A quantum dot of six unit cubes in two layers

Layer 1:
A · ·
B · ·

Layer 2:
· C ·
D E F

Layers are stacked along z, with x to the right and y up the page. Bound the lowest eigenvalue λ of the continuum −∇² in the union of A to F, with ψ = 0 on its surface. Where is the coarse lower bound's slack?

Bounds are rounded outwards (lower ones down, upper ones up). Gaps come from the printed bounds.

Enlarging the dot lowers λ, so the enclosing 3×2×2 box gives λ ≥ π²(1/9 + 1/4 + 1/4) ≥ 6.031. The ball of the same volume 6, with a radius just under 1.1273, lies lower too (Faber–Krahn), so λ ≥ π²/1.1273² ≥ 7.766. Along a wall-to-wall chord of length ℓ, the kinetic energy is at least π²/ℓ² per unit probability. Summed over the axis-parallel chords through a point, 1/ℓ² is 1/9 + 1/4 + 1 = 49/36 in D and E; 1/4 + 1/4 + 1 = 3/2 in B; 1/9 + 1 + 1 = 19/9 in F; 1/4 + 1 + 1 = 9/4 in A and C. So λ ≥ 49π²/36 ≥ 13.43.

A plane section, which costs at least its own lowest level (certified separately), can replace two of the chords. Each cube then pays for its section and for the chord normal to it.

normal | sections and their lower bounds | a cheapest cube | λ ≥
x | ABD 9.58; CE 12.33; F 19.73 | D: 9.58 + π²/9 | 10.67
y | BDEF 9.35; A, C 19.73 | B: 9.35 + π²/4 | 11.81
z | CDEF 8.10; AB 12.33 | D: 8.10 + π²/4 | 10.56

The inscribed 3×1×1 box DEF gives λ ≤ 19π²/9 ≤ 20.84. A better trial state mixes the normalized ground states of four boxes, each extended by zero: u₁ on DEF (3×1×1, level 20.84), u₂ on AB (1×2×1, level 22.21), u₃ on BD (1×1×2, level 22.21) and u₄ on CE (1×2×1, level 22.21). Where they overlap, (∫uᵢuⱼ, ∫∇uᵢ·∇uⱼ) is (0.214, 2.89) for u₁u₃; (0.429, 5.78) for u₁u₄; (0.360, 5.34) for u₂u₃. These are rounded to the safe side, and ψ = 10u₁ + 2u₂ + 4u₃ + 7u₄ has ∫ψ² ≥ 251.94 and ∫|∇ψ|² ≤ 4742.33, so λ ≤ 18.83.

Hersch's method gives each shared face its own number p, and adds p∫ψ² over that face to the energy on one side and −p∫ψ² on the other, which changes nothing in total. Each cube then separates into intervals with these Robin coefficients at their ends (∞ at walls), and λ is at least the lowest cube's level. The table gives each interval's two coefficients and its ground state, with rounded constants and coordinates measured within the cube, and adds up the exact levels, each rounded down.

cube | x ends: ground state | y | z | level ≥
A | (∞, ∞): sin(πx) | (−2, ∞): sinh(1.92(1−y)) | (∞, ∞): sin(πz) | 9.86 − 3.67 + 9.86 = 16.05
B | (∞, ∞): sin(πx) | (∞, 2): sin(2.29y) | (∞, −0.6): sin(1.05z) | 9.86 + 5.23 + 1.10 = 16.19
C | (∞, ∞): sin(πx) | (−2, ∞): sinh(1.92(1−y)) | (∞, ∞): sin(πz) | 9.86 − 3.67 + 9.86 = 16.05
D | (∞, 0.1): sin(1.63x) | (∞, ∞): sin(πy) | (0.6, ∞): sin(1.88(1−z)) | 2.66 + 9.86 + 3.53 = 16.05
E | (−0.1, 2): sin(1.01(1−x) + 0.47) | (∞, 2): sin(2.29y) | (∞, ∞): sin(πz) | 1.01 + 5.23 + 9.86 = 16.10
F | (−2, ∞): sinh(1.92(1−x)) | (∞, ∞): sin(πy) | (∞, ∞): sin(πz) | −3.67 + 9.86 + 9.86 = 16.05

Hence λ ≥ 16.05, set by A, C, D and F, which beats the planes' 11.81. Subdividing tightens this. Each row below uses the optimal p on its grid for the lower bound, and Rayleigh–Ritz with piecewise triquadratic functions for the upper one. Graded parts grow as 1:3:5 from both ends.

parts per side | numbers p | functions | lower | upper | gap/upper | time
1 | 5 | 11 | 16.11 | 17.87 | 9.8% | 10 ms
2 equal | 92 | 207 | 16.49 | 17.62 | 6.4% | 30 ms
4 equal | 944 | 2303 | 16.97 | 17.47 | 2.9% | 0.2 s
4 graded | 944 | 2303 | 17.10 | 17.45 | 2.0% | 0.2 s
6 graded | 3420 | 8591 | 17.24 | 17.42 | 1.0% | 0.9 s

With undivided cubes, the best p makes all 6 levels equal, and their Lagrange multipliers act as probabilities. On the best trial state the 6 inequalities have a total slack of 17.42 − 16.11 ≈ 1.3. The shares, uncertified, are:

cube | multiplier | trial probability | slack
E | 37.8% | 47.2% | 41.2%
D | 29.8% | 26.5% | 37.1%
B | 17.8% | 11.4% | 14.8%
C | 8.1% | 8.6% | 3.4%
F | 2.7% | 4.6% | 2.0%
A | 3.8% | 1.7% | 1.5%